Barta's bound for the Heisenberg model on an 11-site fragment of the square lattice

For 11 spins 1/2, H = Σ Sᵢ·Sⱼ over 12 bonds: 1–3, 2–3, 2–5, 3–6, 4–5, 4–8, 5–6, 7–8, 7–10, 8–11, 9–10, 10–11. Bound the lowest energy E with total Sᶻ = 3/2, and the step from E to the lowest energy with Sᶻ = 5/2.

Bounds are rounded outwards (lower ones down, upper ones up) unless marked “about”. Errors and the step's range come from the printed bounds.

Rotating the sublattice {3,5,8,10} by π about z (Marshall) makes every exchange element −1/2, so E ≥ min Hψ/ψ for any ψ > 0 on the 330 configurations with 4 spins down. By Lieb–Mattis the ground state has spin (7 − 4)/2 = 3/2, so E is its energy. If a counts antiparallel bonds, ψ = 1 has Hψ/ψ = 3 − a. As a is at most 12 and averages 12×2×4×7/(11×10) = 336/55, −9 ≤ E ≤ −3.109.

Take ψ = tᵃ with t = 1.39. Exchanging an antiparallel bond's spins adds −½t^(the change in a) to the diagonal energy. The worst configuration at each a:
a | configurations | down spins of the worst | Hψ/ψ
12 | 1 | {3,5,8,10} | −3 − ½(2t⁻² + 10t⁻³) ≥ −5.380
10 | 4 | {3,5,8,9} | −2 − ½(t² + 2t⁻¹ + t⁻² + 6t⁻³) ≥ −5.062
9 | 16 | {3,5,7,10} | −1.5 − ½(t³ + t + 1 + t⁻¹ + t⁻² + 4t⁻³) ≥ −5.402
8 | 30 | {2,3,4,10} | −1 − ½(3t + 1 + 3t⁻¹ + t⁻²) ≥ −4.923
7 | 78 | {3,4,8,9} | −0.5 − ½(t³ + t² + 2t + 2t⁻¹ + t⁻²) ≥ −5.178
6 | 96 | {2,3,7,8} | −½(2t³ + 3t + 1) ≥ −5.271
5 | 56 | {1,4,5,9} | 0.5 − ½(t³ + 2t² + 2t) ≥ −4.165
4 | 35 | {1,4,7,8} | 1 − ½(3t³ + t²) ≥ −3.995
3 | 10 | {1,2,3,9} | 1.5 − ½(2t³ + t²) ≥ −2.152
2 | 4 | {2,3,5,6} | 2 − ½(t³ + t²) ≥ −0.309
So E ≥ −5.402. Raising t worsens the row a = 9, and lowering it a = 12. Numerically, those values of a hold 32% and 31% of the true state's weight.

For comparison, H is the sum of the stars of 3 bonds around {3,5,8,10}, with the minima −(3 + 2)/4, so E ≥ −4×1.25 = −5.

The eigenvector certifies −4.84878 ≤ E ≤ −4.84877. Barta's and Rayleigh's bounds, each optimized, with parameters counted after symmetry and errors relative to that upper end:
  tᵃ (1 parameter): −5.397 (11%) and −4.489 (7.4%)
  a factor per bond and site (8 parameters): −5.008 (3.3%) and −4.616 (4.8%)
  + pairs at distance 2 (13 parameters): −4.935 (1.8%) and −4.799 (1.0%)
  + all pairs (20 parameters): −4.892 (0.89%) and −4.84849 (0.0058%)
Rayleigh's best t is about 1.685, and at its unrounded value Barta's bound is about −7.9.

With 3 spins down, such functions give [−3.49, −3.4657]. So by them alone the step lies between −3.49 + 4.84849 = 1.35849 and −3.4657 + 4.892 = 1.4263. That sector's eigenvector certifies [−3.46682, −3.46681], and the two eigenvectors narrow the difference to [1.38195, 1.38197].